18 free fermions in a polyomino of 16 squares

· · · · A B ·
· · · C D E F
· · G H I J ·
K L M N O P ·

A to P are unit squares. Spinless fermions fill the lowest 18 levels λₙ of the continuum −∇² in their union, which has hard walls. Bound each level and the total energy. Do these levels obey Pólya's conjecture?

Bounds are rounded outwards (lower ones down, upper ones up), and the levels' ratios to Pólya's bound are rounded down. Gaps and percentages come from the printed bounds.

With area 16, the Li–Yau bound on the sum is 2π×18²/16 ≥ 127.2. Cutting the region into rectangles, and freeing each side that isn't entirely wall, lowers every level. A rectangle's levels are π² times the sum of (half-waves/length)² along x and y:

piece | size | hard on | levels/π²
AB | 2×1 | left, right, top | (1/2)² + (1/2)² = 1/2; 1 + (1/2)² = 5/4; too high: (1/2)² + (3/2)² = 5/2
CDE | 3×1 | left | (1/6)² + 0 = 1/36; (1/2)² + 0 = 1/4; (5/6)² + 0 = 25/36; (1/6)² + 1 = 37/36; (1/2)² + 1 = 5/4; too high: (7/6)² + 0 = 49/36
F | 1×1 | right, bottom, top | (1/2)² + 1 = 5/4; too high: (3/2)² + 1 = 13/4
GHIJMNOP | 4×2 | right, bottom | (1/8)² + (1/4)² = 5/64; (3/8)² + (1/4)² = 13/64; (5/8)² + (1/4)² = 29/64; (1/8)² + (3/4)² = 37/64; (3/8)² + (3/4)² = 45/64; (7/8)² + (1/4)² = 53/64; (5/8)² + (3/4)² = 61/64; (7/8)² + (3/4)² = 85/64; (9/8)² + (1/4)² = 85/64; too high: (1/8)² + (5/4)² = 101/64
KL | 2×1 | left, bottom, top | (1/4)² + 1 = 17/16; too high: (3/4)² + 1 = 25/16

Hard partitions raise every level:

piece | size | levels/π²
AB, KL | 2×1 | (1/2)² + 1 = 5/4; 1 + 1 = 2; too high: (3/2)² + 1 = 13/4
CDEHIJNOP | 3×3 | (1/3)² + (1/3)² = 2/9; (1/3)² + (2/3)² = 5/9; (2/3)² + (1/3)² = 5/9; (2/3)² + (2/3)² = 8/9; (1/3)² + 1 = 10/9; 1 + (1/3)² = 10/9; (2/3)² + 1 = 13/9; 1 + (2/3)² = 13/9; (1/3)² + (4/3)² = 17/9; (4/3)² + (1/3)² = 17/9; 1 + 1 = 2; too high: (2/3)² + (4/3)² = 20/9
F | 1×1 | 1 + 1 = 2; too high: 1 + 2² = 5
GM | 1×2 | 1 + (1/2)² = 5/4; 1 + 1 = 2; too high: 1 + (3/2)² = 13/4

Crouzeix–Raviart levels μₙ on triangles of diameter at most h give 1/λₙ ≤ 1/μₙ + (0.1893h)² (Liu). This proves λ₂₀ ≥ 20.3, which lets the Lehmann–Goerisch method turn 19 piecewise polynomial Ritz functions into lower bounds. Level by level, there are four lower bounds and two upper ones:

n | ≥ cut | ≥ enclosing 7×4 box | ≥ Liu | ≥ Lehmann | ≤ Ritz | ≤ partitioned
1 | 0.27 | 0.81 | 1.71 | 1.72819 | 1.72821 | 2.20
2 | 0.77 | 1.42 | 3.38 | 3.41039 | 3.41040 | 5.49
3 | 2.00 | 2.42 | 4.54 | 4.57506 | 4.57508 | 5.49
4 | 2.46 | 2.66 | 5.73 | 5.78965 | 5.78967 | 8.78
5 | 4.47 | 3.27 | 7.09 | 7.16013 | 7.16015 | 10.97
6 | 4.93 | 3.83 | 8.24 | 8.36016 | 8.36021 | 10.97
7 | 5.70 | 4.28 | 9.22 | 9.34401 | 9.34407 | 12.34
8 | 6.85 | 5.65 | 10.52 | 10.65937 | 10.65943 | 12.34
9 | 6.93 | 5.69 | 10.68 | 10.79880 | 10.79886 | 12.34
10 | 8.17 | 5.75 | 11.89 | 12.02156 | 12.02163 | 14.26
11 | 9.40 | 6.35 | 12.50 | 12.65428 | 12.65435 | 14.26
12 | 10.14 | 7.36 | 13.82 | 14.04915 | 14.04925 | 18.65
13 | 10.48 | 7.50 | 14.29 | 14.51035 | 14.51048 | 18.65
14 | 12.33 | 7.86 | 14.59 | 14.82158 | 14.82172 | 19.74
15 | 12.33 | 8.77 | 16.64 | 16.91724 | 16.91765 | 19.74
16 | 12.33 | 9.71 | 16.95 | 17.20341 | 17.20434 | 19.74
17 | 13.10 | 10.07 | 17.41 | 17.69603 | 17.69661 | 19.74
18 | 13.10 | 10.48 | 19.35 | 19.73904 | 19.73922 | 19.74

Below, bracketing sums the cut and partitioned columns, and the finer Liu row and the last row sum theirs. The other rows are separate runs. Rows with a polynomial degree use Lehmann–Goerisch and Ritz, on meshes that are plain or graded towards the re-entrant corners. Liu's totals are compared with the last upper bound.

method | size | total ≥ | total ≤ | gap/upper | time
bracketing | 5 and 5 pieces | 135 | 246 | 45% | –
Liu, h = 0.50 | 362 edges | 166.8 | – | 17% | 70 ms
Liu, h = 0.13 | 6056 edges | 198.5 | – | 1.5% | 1.0 s
degree 2 | 107 functions | no bound, as Ritz value 19 is 23.44 | 214.2 | – | 9 ms
degree 3 | 256 functions | 190 | 203 | 6.4% | 30 ms
degree 3, graded | 766 functions | 197.3 | 201.9 | 2.3% | 80 ms
degree 5, graded | 3646 functions | 201.4384 | 201.4414 | 0.0015% | 0.4 s

Pólya's λₙ ≥ 4πn/16 holds for all 18: in order, the levels are at least 2.20, 2.17, 1.94, 1.84, 1.82, 1.77, 1.69, 1.69, 1.52, 1.53, 1.46, 1.49, 1.42, 1.34, 1.43, 1.36, 1.32, 1.39 times as high. Summed, it would give 134.3, or 67% of the last upper bound.